Quenched free energy of a disordered helix–coil chain

In this Zimm–Bragg model each unit of an infinite polymer is coil or helix. A step adds a unit, with weight u if coil or v if helix, times x unless it is the first unit of a helix. Steps are independently of type A with (u, v) = (1, 4), B with (u, v) = (4, 1) or C with (u, v) = (1, 1), with probabilities 1/2, 1/4 and 1/4, and x = 2 throughout. Bound γ = lim ⟨ln Z⟩/N = −βf per step.

Bounds are rounded outwards (lower ones down, upper ones up), and the gaps between them come from the printed numbers.

The state is the last unit, coil or helix. From the old state (row) to the new (column), the transfer matrices are A = [2 4; 2 8], B = [8 1; 8 2] and C = [2 1; 2 2].

By Jensen, averaging Z itself bounds γ from above: (1/2)A + (1/4)B + (1/4)C = [7 5; 7 10]/2 has the characteristic polynomial 4λ² − 34λ + 35 and top eigenvalue (17 + √149)/4 ≈ 7.3016, so γ ≤ 1.9881. Multiplying each type's matrix by some c > 0 only adds ⟨ln c⟩ to γ, but can improve this annealed bound (Morita). Annealing shifts the types' frequencies to 0.606, 0.278 and 0.116, and c = (2, 2, 5) counters that. It gives [34 23; 34 46]/4, with eigenvalue (40 + √818)/4 ≈ 17.1502, and subtracting (1/2) ln 2 + (1/4) ln 2 + (1/4) ln 5 leaves γ ≤ 1.9198. Such weights on runs of 2 and 3 steps give 1.918474 and 1.9184593. From below, ln Z is convex in the entries' logarithms, so each entry may be replaced by its geometric mean: [2.8284 2; 2.8284 4] has eigenvalue 5.8637, and γ ≥ 1.7687.

End the product of matrices with the column e = (2, 3), which doesn't change γ. A step M after the k steps W multiplies Z by a weighted mean of the ratios of WMe's components to We's, whatever came earlier. So the mean logarithms of the least and greatest ratio bound γ.
k = 0: Ae = (16, 28): 8 to 28/3; Be = (19, 22): 22/3 to 19/2; Ce = (7, 10): 10/3 to 7/2. So (1/2) ln 8 + (1/4) ln(22/3) + (1/4) ln(10/3) ≤ γ ≤ (1/2) ln(28/3) + (1/4) ln(19/2) + (1/4) ln(7/2), or 1.838 ≤ γ ≤ 1.993.
k = 1: AAe = (144, 256): 9 to 64/7; ABe = (126, 214): 107/14 to 63/8; ACe = (54, 94): 47/14 to 27/8; BAe = (156, 184): 156/19 to 92/11; BBe = (174, 196): 98/11 to 174/19; BCe = (66, 76): 38/11 to 66/19; CAe = (60, 88): 60/7 to 44/5; CBe = (60, 82): 41/5 to 60/7; CCe = (24, 34): 17/5 to 24/7. So 1.908 ≤ γ ≤ 1.929.
k = 2: AAAe = (1312, 2336): 82/9 to 73/8; AABe = (1108, 1964): 491/64 to 277/36; AACe = (484, 860): 215/64 to 121/36; ABAe = (1048, 1784): 524/63 to 892/107; ABBe = (1132, 1916): 958/107 to 566/63; ABCe = (436, 740): 370/107 to 218/63; ACAe = (472, 824): 236/27 to 412/47; ACBe = (448, 776): 388/47 to 224/27; ACCe = (184, 320): 160/47 to 92/27; BAAe = (1408, 1664): 352/39 to 208/23; BABe = (1222, 1436): 359/46 to 47/6; BACe = (526, 620): 155/46 to 263/78; BBAe = (1432, 1616): 716/87 to 404/49; BBBe = (1588, 1784): 446/49 to 794/87; BBCe = (604, 680): 170/49 to 302/87; BCAe = (568, 656): 284/33 to 164/19; BCBe = (562, 644): 161/19 to 281/33; BCCe = (226, 260): 65/19 to 113/33; CAAe = (544, 800): 136/15 to 100/11; CABe = (466, 680): 85/11 to 233/30; CACe = (202, 296): 37/11 to 101/30; CBAe = (496, 680): 124/15 to 340/41; CBBe = (544, 740): 370/41 to 136/15; CBCe = (208, 284): 142/41 to 52/15; CCAe = (208, 296): 26/3 to 148/17; CCBe = (202, 284): 142/17 to 101/12; CCCe = (82, 116): 58/17 to 41/12. So 1.9172 ≤ γ ≤ 1.9197.

Gaps are relative to the plain annealed bound's excess over the last row's midpoint, 0.0696.
k | sequences | γ ≥ | γ ≤ | gap | time
2 | 27 | 1.9172 | 1.9197 | 3.6% | <0.01 s
3 | 81 | 1.91830 | 1.91862 | 0.46% | <0.01 s
4 | 243 | 1.918440 | 1.918478 | 0.055% | <0.01 s
5 | 729 | 1.9184566 | 1.9184614 | 0.0069% | <0.01 s
6 | 2,187 | 1.91845867 | 1.91845927 | 0.00086% | 0.01 s

The periodic chain ABCA = [368 1008; 624 1712] grows at 1.9100 per step, below γ. Long pure stretches, with eigenvalues 5 + √17, 5 + √17 and 2 + √2, give 1.9651, above γ.